One hole at infinite repulsion on a graph of five sites and six bonds

Four electrons, at most one to a site, move with the hopping T for each spin, whose one-particle matrix is also called T. For this Hamiltonian H, enclose the lowest eigenvalue E₀, and compare it with the fully polarized states, for
  (a) T = −(c₁†c₂ + 2c₁†c₃ + 3c₂†c₃ + c₂†c₄ + 2c₃†c₄ + c₃†c₅ + h.c.)
  (b) T = −(2c₁†c₂ + 3c₁†c₃ + 3c₂†c₃ + 2c₂†c₄ + 2c₃†c₄ + 2c₃†c₅ + h.c.)
  (c) T = −(c₁†c₂ + 2c₁†c₃ + c₂†c₃ + c₂†c₄ + 2c₃†c₄ + 2c₃†c₅ + h.c.)
  (d) T = −(c₁†c₂ + c₁†c₃ + c₂†c₃ + c₂†c₄ + c₃†c₄ + c₃†c₅ + h.c.)

Bounds are rounded outwards (lower ones down, upper ones up). Percentages come from the rounded numbers as printed.

(a) Split a state by the hole's site. Each hop maps one part unitarily onto another, so by Cauchy–Schwarz the energy is at least that of one particle whose amplitudes are the parts' norms, with every hopping negative (Nagaoka). For a positive vector, the least ratio of image to vector bounds that matrix from below. The negative hoppings map (13, 19, 23, 13, 5) to (−65, −95, −114, −65, −23), so E₀ ≥ −5.

Among polarized electrons the hole moves with −T. For the hole's amplitudes x in a polarized state, xᵀ(4 − T)x = (1/4)(x₃ + 4x₅)² + (1/4)(4x₁ + x₂ + 2x₃)² + (1/4)(x₂ + 2x₃ + 4x₄)² + (1/14)(7x₂ + 4x₃)² + (17/28)x₃², so no polarized state lies below −4.

Pair the electrons instead, in singlets (i,j) = (c†ᵢ↑c†ⱼ↓ + c†ⱼ↑c†ᵢ↓)/√2, and add up one pairing for each site of the hole:
hole | singlets | amplitude a
1 | (2,4)(3,5) | 2
2 | (1,5)(3,4) | 4
3 | (1,5)(2,4) | 5
4 | (1,5)(2,3) | 3
5 | (1,3)(2,4) | 1
A hop moves one end of a singlet, and each loop of 2k sites by which two pairings differ gives their overlap a factor (−½)ᵏ⁻¹. The hops have the overlaps −1/2 on 1–2; 1 on 1–3, 2–3, 2–4, 3–4, 3–5. So ⟨H⟩ = −2Σ |Tᵢⱼ|·overlap·aᵢaⱼ/Σ aᵢ² = −2(−4 + 20 + 60 + 12 + 30 + 5)/55 = −246/55 ≤ −4.4727, and no ground state is fully polarized.

Hence −5 ≤ E₀ ≤ −4.4727, a gap of 12% of the trial energy's depth below the spectrum's mean (at 0). Numerically (uncertified) E₀ ≈ −4.6823, so the lower bound has 60% of the slack.

(b) The negative hoppings map (16, 19, 22, 13, 7) to (−104, −124, −145, −82, −44), so E₀ ≥ −145/22 ≥ −6.5910.

For the hole's amplitudes x in a polarized state, xᵀ(9/2 − T)x = (1/18)(4x₃ + 9x₅)² + (1/18)(9x₁ + 4x₂ + 6x₃)² + (1/18)(4x₂ + 4x₃ + 9x₄)² + (1/18)(7x₂ + 2x₃)² + (1/2)x₃², so no polarized state lies below −9/2.

Pair the electrons instead:
hole | singlets | amplitude a
1 | (2,3)(4,5) | 5
2 | (1,3)(4,5) | 5
3 | (1,2)(4,5) | 6
4 | (1,5)(2,3) | −2
5 | (1,2)(3,4) | 2
The hops have the overlaps 1 on 1–2, 1–3, 2–3, 3–5; −1/2 on 2–4, 3–4. So ⟨H⟩ = −2(50 + 90 + 90 + 10 + 12 + 24)/94 = −276/47 ≤ −5.8723, and no ground state is fully polarized.

Hence −6.5910 ≤ E₀ ≤ −5.8723, a gap of 12% of the trial energy's depth below the spectrum's mean (at 0). Numerically E₀ ≈ −6.0245, so the lower bound has 79% of the slack.

(c) The negative hoppings map (10, 9, 16, 10, 8) to (−41, −36, −65, −41, −32), so E₀ ≥ −41/10 = −4.1.

For the hole's amplitudes x in a polarized state, xᵀ(7/2 − T)x = (1/14)(4x₃ + 7x₅)² + (1/14)(7x₁ + 2x₂ + 4x₃)² + (1/14)(2x₂ + 4x₃ + 7x₄)² + (1/14)(−2x₂ + x₃)² + (37/14)x₂², so no polarized state lies below −7/2.

Pair the electrons instead:
hole | singlets | amplitude a
1 | (2,3)(4,5) | 4
2 | (1,3)(4,5) | 2
3 | (1,2)(4,5) | 6
4 | (1,2)(3,5) | 3
5 | (1,2)(3,4) | 3
The hops have the overlaps 1 on 1–2, 1–3, 2–3, 3–4, 3–5; −1/2 on 2–4. So ⟨H⟩ = −2(8 + 48 + 12 − 3 + 36 + 36)/74 = −137/37 ≤ −3.7027, and no ground state is fully polarized.

Hence −4.1 ≤ E₀ ≤ −3.7027, a gap of 11% of the trial energy's depth below the spectrum's mean (at 0). Numerically E₀ ≈ −3.8317, so the lower bound has 68% of the slack.

(d) The negative hoppings map (17, 22, 24, 17, 9) to (−46, −58, −65, −46, −24), so E₀ ≥ −65/24 ≥ −2.7084.

For the hole's amplitudes x in a polarized state, xᵀ(2 − T)x = (1/2)(x₃ + 2x₅)² + (1/2)(2x₁ + x₂ + x₃)² + (1/4)(x₂ + 2x₃ + 2x₄)² + (1/4)(x₂ + 2x₄)² + x₂², so no polarized state lies below −2.

Pair the electrons instead:
hole | singlets | amplitude a
1 | (2,3)(4,5) | 4
2 | (1,3)(4,5) | 4
3 | (1,2)(4,5) | 5
4 | (1,5)(2,3) | −2
5 | (1,2)(3,4) | 2
The hops have the overlaps 1 on 1–2, 1–3, 2–3, 3–5; −1/2 on 2–4, 3–4. So ⟨H⟩ = −2(16 + 20 + 20 + 4 + 5 + 10)/65 = −30/13 ≤ −2.3076, and no ground state is fully polarized.

Hence −2.7084 ≤ E₀ ≤ −2.3076, a gap of 17% of the trial energy's depth below the spectrum's mean (at 0). Numerically E₀ ≈ −2.4458, so the lower bound has 66% of the slack.